Bottom of the lowest band, from local energies, in a one-dimensional lattice without a centre of inversion

A particle in the infinite continuum has H = −∇² + V, where

V = 4 C₁ − 5 C₂ + 6 C₃
C₁ = sin 2x
C₂ = cos 3x
C₃ = sin 3x

Here x is the position times the lattice's wave number b, and energies are in units of ħ²b²/2m. Bound the least energy E₀, which is measured from V's mean.

Bounds are rounded outwards (lower ones down, upper ones up). Percentages come from the printed numbers.

Term by term V ≥ −(4×1 + 5×1 + 6×1) = −15, and subdividing the cell proves V ≥ v = −10.3. To improve on E₀ ≥ −10.3, write H = (∇ + ∇S)†·(∇ + ∇S) + ε, with S real and periodic. Here ε = V + ∇²S − |∇S|² is the local energy of exp(−S). The first term is nonnegative and annihilates exp(−S), so min ε ≤ E₀ ≤ max ε (Barta).

Build S from C₁, C₂ and C₃. Each symmetrized wave C below has −∇²C = tC, so its coefficient in ∇Cᵢ·∇Cⱼ is that in CᵢCⱼ times (tᵢ + tⱼ − t)/2.

wave | t | size at most
C₁ | 4 | 1
C₂ | 9 | 1
C₃ | 9 | 1
C₄ = cos x | 1 | 1
C₅ = sin x | 1 | 1
C₆ = cos 4x | 16 | 1
C₇ = cos 5x | 25 | 1
C₈ = sin 5x | 25 | 1
C₉ = cos 6x | 36 | 1
C₁₀ = sin 6x | 36 | 1

C₁² = 1/2 − (1/2) C₆, so |∇C₁|² = 2 + 2 C₆
C₁C₂ = −(1/2) C₅ + (1/2) C₈, so ∇C₁·∇C₂ = −3 C₅ − 3 C₈
C₁C₃ = (1/2) C₄ − (1/2) C₇, so ∇C₁·∇C₃ = 3 C₄ + 3 C₇
C₂² = 1/2 + (1/2) C₉, so |∇C₂|² = 9/2 − (9/2) C₉
C₂C₃ = (1/2) C₁₀, so ∇C₂·∇C₃ = −(9/2) C₁₀
C₃² = 1/2 − (1/2) C₉, so |∇C₃|² = 9/2 + (9/2) C₉

For S = s₁C₁ + s₂C₂ + s₃C₃, ε has mean −2 s₁² − 4.5 s₂² − 4.5 s₃², and its terms include C₁ times 4 − 4 s₁, C₂ times −5 − 9 s₂ and C₃ times 6 − 9 s₃.

The coefficients 1, −5/9 and 2/3 would make ∇²S cancel V. Tuned for a term-by-term estimate, S = −0.5 C₂ + 0.5 C₃ gives
ε = −2.25 + 4 C₁ − 0.5 C₂ + 1.5 C₃ − 2.25 C₁₀.
The waves add up to at most 8.250 in size, so E₀ ≥ −10.50, which is no better than v.

Tuned for the true minimum, S = 0.34 C₁ − 0.31 C₂ + 0.36 C₃ gives
ε = −1.24685 + 2.64 C₁ − 2.21 C₂ + 2.76 C₃ − 0.7344 C₄ − 0.6324 C₅ − 0.2312 C₆ − 0.7344 C₇ − 0.6324 C₈ − 0.15075 C₉ − 1.0044 C₁₀.
At x = π/2, ε ≈ −5.35, and subdivision proves −5.48 ≤ ε ≤ 6.2 everywhere.

Since min ε is concave in S, it can be maximized numerically, and then proved by subdivision. The listed waves join S in order of their terms' sizes in the last ε above. The shortfall is measured from the upper end of −4.6047 ≤ E₀ ≤ −4.6046, which Ritz's method and a Schur complement give in 53 fully symmetric functions (the ground state is positive, so it has that symmetry).

waves in S | rounded coefficients of C₁, C₂, C₃ | E₀ ≥ | relative shortfall | time
C₁, C₂ and C₃ | 0.35, −0.32, 0.36 | −5.47 | 19% | 14 ms
+ C₄, C₁₀ | 0.42, −0.34, 0.37 | −5.18 | 12% | 24 ms
+ C₅, C₇, C₈ | 0.87, −0.31, 0.28 | −4.76 | 3.4% | 30 ms
+ C₆, C₉ | 0.92, −0.30, 0.27 | −4.76 | 3.4% (no gain) | 32 ms
+ 10 more from the previous row's ε | 0.98, −0.39, 0.32 | −4.626 | 0.46% | 80 ms

The dual of the first row minimizes the energy over densities subject only to the uncertainty relation ⟨−∇²⟩ ≥ 4 ⟨C₁⟩²/⟨2 + 2 C₆⟩ and those for other mixtures of C₁, C₂ and C₃. These means are uncertified:

mean of | relaxed density | ground state
C₁ | −0.57 | −0.58
C₂ | 0.26 | 0.24
C₃ | −0.60 | −0.59
−∇² | 1.8 | 2.5

Second-order perturbation theory gives −4²×(1/2)/4 − 5²×(1/2)/9 − 6²×(1/2)/9 ≈ −5.389, which is provably too low, by about 17% of |E₀|.